Pair binding on an eight-site piece of the square lattice in the repulsive Hubbard model, over a range of U

The sites, with one orbital each, lie on a square grid:

     1
     2   3   4
 5   6   7
         8

The eight nearest-neighbour bonds are 1–2–3–4, 5–6–7–8, 2–6 and 3–7. The Hamiltonian is H = −t Σ hᵢⱼ + U Σ nᵢ↑nᵢ↓, where hᵢⱼ = Σσ (c†ᵢσ cⱼσ + h.c.) hops along a bond. Here t = 1, so energies are in units of t.

E(N) is the lowest energy of this finite model with N electrons, and Δ = E(6) + E(4) − 2E(5) is negative when a pair binds. What is its sign throughout 1 ≤ U ≤ 3?

Lower bounds are rounded down, intervals where Δ's sign is proved are rounded inwards, and those that contain a change of sign outwards. Percentages come from the printed intervals.

The one-electron levels are ±2.414, ±1 (twice) and ±0.414, so five free electrons leave an open shell, with three in the two orbitals at −1. Values on a grid prove nothing in between, but each E is a minimum of functions linear in U, and so is concave. It therefore lies above the chord through any two lower bounds, between their points, and below the straight line ⟨H(U)⟩ of any one trial state, whose slope is that state's number of doubly occupied sites. The lower bounds below come from verified Cholesky factorizations (the numbers of multiplets are 784 for N = 4, 1568 for N = 5 and 3136 for N = 6; 15 s in all), and the lines from the lowest state at each point, rounded upwards.

U | E(4) ≥ | line above E(4) | E(5) ≥ | line above E(5) | E(6) ≥ | line above E(6)
1 | −6.4557 | −6.7715 + 0.3159U | −7.1207 | −7.7294 + 0.6088U | −7.7897 | −8.6883 + 0.8988U
1.2 | −6.3945 | −6.7504 + 0.2967U | −7.0026 | −7.6896 + 0.5727U | −7.6151 | −8.6322 + 0.8478U
1.35 | −6.3510 | −6.7332 + 0.2832U | −6.9186 | −7.6565 + 0.5467U | −7.4907 | −8.5855 + 0.8111U
1.5 | −6.3095 | −6.7149 + 0.2704U | −6.8385 | −7.621 + 0.5218U | −7.3717 | −8.5353 + 0.7759U
1.65 | −6.2699 | −6.6959 + 0.2583U | −6.7621 | −7.5833 + 0.4978U | −7.2579 | −8.482 + 0.742U
1.8 | −6.2320 | −6.6762 + 0.2469U | −6.6891 | −7.5438 + 0.4749U | −7.1490 | −8.426 + 0.7096U
2 | −6.1841 | −6.6489 + 0.2325U | −6.5971 | −7.4887 + 0.4459U | −7.0113 | −8.3478 + 0.6684U
2.2 | −6.1389 | −6.621 + 0.2192U | −6.5107 | −7.4315 + 0.4187U | −6.8815 | −8.2664 + 0.6296U
2.3 | −6.1173 | −6.6068 + 0.2129U | −6.4695 | −7.4023 + 0.4057U | −6.8195 | −8.2247 + 0.6111U
2.5 | −6.0760 | −6.5781 + 0.2009U | −6.3908 | −7.343 + 0.381U | −6.7009 | −8.1399 + 0.5757U
2.7 | −6.0369 | −6.5491 + 0.1898U | −6.3170 | −7.2829 + 0.3578U | −6.5891 | −8.0536 + 0.5425U
3 | −5.9824 | −6.5055 + 0.1745U | −6.2145 | −7.1922 + 0.326U | −6.4334 | −7.9228 + 0.4965U

The lines above E(5) from U = 2.7 and 3 meet at U ≈ 2.8522, at a height of −6.2624. The rival chord, under the mean of E(4) and E(6), is at −6.2597 there and clears both ends too, so Δ > 0 on that whole interval. Between U = 1.8 and 2, the chord under E(5) minus the line −7.5511 + 0.47825U above the mean of E(4) and E(6) goes from 0.00115 to −0.0025, which gives Δ < 0 from 1.8 up to 1.863. The points were chosen one at a time, each near the middle of a stretch that was still open, skipping any where Δ is numerically near 0 at both ends. Using every interval's chords and the lines from its two ends, they decide this much:

point added | proved | share of the range left open
1 and 3 | Δ < 0 on (1, 1.01); Δ > 0 on (2.96, 3) | 98%
2 | Δ < 0 on (1, 1.022) and (1.996, 2.005); Δ > 0 on (2.902, 3) | 94%
1.5 | Δ < 0 on (1, 1.043), (1.455, 1.546) and (1.99, 2.005); Δ > 0 on (2.902, 3) | 88%
2.5 | Δ < 0 on (1, 1.043), (1.455, 1.546) and (1.99, 2.009); Δ > 0 on (2.446, 2.603) and (2.821, 3) | 76%
1.8 | Δ < 0 on (1, 1.043), (1.455, 1.574), (1.742, 1.863) and (1.964, 2.009); Δ > 0 on (2.446, 2.603) and (2.821, 3) | 67%
2.2 | Δ < 0 on (1, 1.043), (1.455, 1.574), (1.742, 1.863) and (1.964, 2.018); Δ > 0 on (2.192, 2.212), (2.418, 2.603) and (2.821, 3) | 64%
1.2 | Δ < 0 on (1, 1.279), (1.422, 1.574), (1.742, 1.863) and (1.964, 2.018); Δ > 0 on (2.192, 2.212), (2.418, 2.603) and (2.821, 3) | 51%
2.7 | Δ < 0 on (1, 1.279), (1.422, 1.574), (1.742, 1.863) and (1.964, 2.018); Δ > 0 on (2.192, 2.212) and (2.418, 3) | 40%
2.3 | Δ < 0 on (1, 1.279), (1.422, 1.574), (1.742, 1.863) and (1.964, 2.018); Δ > 0 on (2.192, 3) | 29%
1.65 | Δ < 0 on (1, 1.279), (1.422, 1.863) and (1.964, 2.018); Δ > 0 on (2.192, 3) | 21%
1.35 | Δ < 0 on (1, 1.863) and (1.964, 2.018); Δ > 0 on (2.192, 3) | 14%

Δ changes sign somewhere in 2.018 ≤ U ≤ 2.192. Repulsion alone thus binds a pair here: at U = 1.35, two copies of the cluster gain at least 0.0041 (in units of t) by holding 4 and 6 electrons instead of 5 each.